TM gap above band 6 of a hexagonal photonic crystal of round rods, with plane group p6

Light in the plane of an infinite crystal obeys −∇²E = (2πν)² εE, for the field perpendicular to the plane, where ν is 1 over the vacuum wavelength. The cell is spanned by two unit vectors 120° apart. With centres in fractional coordinates, ε = 12 in discs of radius 0.05 centred at (0.15, 0.65), (0.35, 1/2), (1/2, 0.15), (1/2, 0.85), (0.65, 1/2) and (0.85, 0.35); and ε = 1 elsewhere. Bound max ν₆(k) and min ν₇(k) over the Brillouin zone.

Bounds, including that on |k|, are rounded outwards (lower ones down, upper ones up). So are the percentages that bound gap/midgap, which come from the printed bounds on ν.

Wave vectors are listed in the reciprocal basis, so exp(2πi G·r) is periodic for integers G = (h, j), and |G|² = (4/3)[h² + hj + j²]. The discs fill f = 6×π×0.05²/(√3/2) ≈ 0.05441 of the cell. So ε has mean 1.599 and Fourier coefficients 11 × f F S, where F = 2J₁(x)/x at x = 2π|G| × radius, and S is the mean of exp(−2πi G·r) over the centres. These are the first few, with each entry calculated from unrounded values:

G | G² | x | F | S | coefficient
(1, 0) | 4/3 | 0.36 | 0.984 | −0.333 | −0.196
(1, 1) | 4 | 0.63 | 0.951 | 0.103 | 0.059
(2, 0) | 16/3 | 0.73 | 0.936 | 0.127 | 0.071
(1, 2) | 28/3 | 0.96 | 0.889 | −0.410 | −0.218
(2, 1) | 28/3 | 0.96 | 0.889 | 0.616 | 0.328
(3, 0) | 12 | 1.09 | 0.859 | −0.333 | −0.171
(2, 2) | 16 | 1.26 | 0.815 | −0.476 | −0.232

Write [g] for a function's matrix in the kept plane waves. Ritz's method, with [ε], gives upper bounds. By Cauchy–Schwarz, multiplication by a positive g is at least the operator that is [1/g]⁻¹ on those waves and 0 on the rest. Apply that to g = c − ε, with a constant c > 12. The omitted waves then decouple and see ε = c. So replacing [ε] by c − [1/g]⁻¹ gives lower bounds, so long as each omitted wave has |k + G|² ≥ cν².

Symmetry and time reversal leave 1/6 of the zone, a triangle with corners Γ = (0, 0), K′ = (2/3, −1/3) and K = (1/3, 1/3). There |k| ≤ 0.667, so c = (least omitted |G| − 0.667)²/1.13², rounded down, serves up to ν = 1.13. Where a coarse search puts the edges:

waves | next G² | c | ν₆ at (1/3, 1/12) | ν₇ at Γ | time
13 | 16/3 | 2.11 | ≤ 1.096, no lower bound | ≤ 1.032, no lower bound | 3 ms
43 | 52/3 | 9.57 | ≤ 0.978, no lower bound | ≤ 1.013, no lower bound | 4 ms
121 | 48 | 30.7 | [0.883, 0.929] | [0.981, 0.999] | 21 ms
349 | 388/3 | 89.7 | [0.9126, 0.9183] | [0.9915, 0.9933] | 0.3 s

With 349 waves, the symmetry points and corners have:

k | vacuum ν² | ν₆ | ν₇
Γ | 0, 4/3 (×6) | [0.873, 0.879] | [0.991, 0.994]
M = (1/2, 0) | 1/3 (×2), 1 (×2), 7/3 (×4) | [0.910, 0.916] | [1.044, 1.049]
K′ | 4/9 (×3), 16/9 (×3), 28/9 (×6) | [0.893, 0.899] | [1.042, 1.047]

The quadratic form is convex in k. So on a triangle, the top Ritz value in the centre's six lowest states is greatest at a corner, and bounds ν₆ from above. Five triangles give ν₆ ≤ 0.9445:

corners | its ν there
Γ, (1/3, −1/6), (1/6, 1/6) | 0.9113, 0.9339, 0.9346
(1/6, 1/6), (1/3, −1/6), (1/3, 1/12) | 0.9228, 0.9330, 0.9259
(1/6, 1/6), (1/3, 1/12), K | 0.9247, 0.9238, 0.9224
(1/3, −1/6), (1/2, 0), K | 0.9391, 0.9250, 0.9445
(1/3, −1/6), K′, (1/2, 0) | 0.9316, 0.9189, 0.9418

For ν₇, take the lower-bound form, replace it by its tangent in k at the centre, and add a large penalty, of rank six, on its own six lowest states there. The least eigenvalue is then at most ν₇², and concave in k, so it's least at a corner. Five triangles give ν₇ ≥ 0.9666:

corners | its ν there
Γ, (1/6, −1/12), (1/6, 1/6) | 0.9666, 0.9965, 1.0078
(1/6, −1/12), (1/3, −1/6), (1/6, 1/6) | 1.0013, 1.0208, 1.0032
(1/6, 1/6), (1/3, −1/6), K | 1.0283, 0.9724, 0.9957
(1/3, −1/6), (1/2, 0), K | 0.9779, 1.0402, 0.9928
(1/3, −1/6), K′, (1/2, 0) | 1.0178, 1.0258, 1.0225

Now bisect the worst cell repeatedly, each half keeping its parent's bound if that is better.

triangles | max ν₆ ≤ | min ν₇ ≥ | gap/midgap ≥ | time
1 + 1 | 0.9921 | 0.9008 | not proved | 95 ms
5 + 5 | 0.9445 | 0.9666 | 2.3% | 0.7 s
20 + 20 | 0.9256 | 0.9915 | 6.8% | 2.5 s
80 + 20 | 0.9196 | 0.9915 | 7.5% | 3.9 s
240 + 20 | 0.9191 | 0.9915 | 7.5% | 7.9 s

So 0.9191 < ν < 0.9915 has no TM mode. Conversely ν₆ ≥ 0.9126 at (1/3, 1/12) and ν₇ ≤ 0.9933 at Γ, which encloses both edges and limits the ratio to 8.5%. Before rounding, the cutoff's uncertainty in those two levels makes up 89% of the enclosures' combined width. The Ritz states of ν₆ at (3/8, 1/8) and ν₇ at Γ hold 81% and 23% of their electric energy where ε = 12.

TE modes fill this gap: band 3 runs from below 0.643 at K′ to above 1.06 at Γ.

With 151 waves and other sizes:

radius | max ν₆ | min ν₇
0.035 | [1.031, 1.135] | [1.029, 1.055]
0.045 | [0.917, 0.987] | [0.995, 1.013]
0.055 | [0.833, 0.877] | [0.967, 0.981]
0.065 | [0.765, 0.796] | [0.945, 0.956]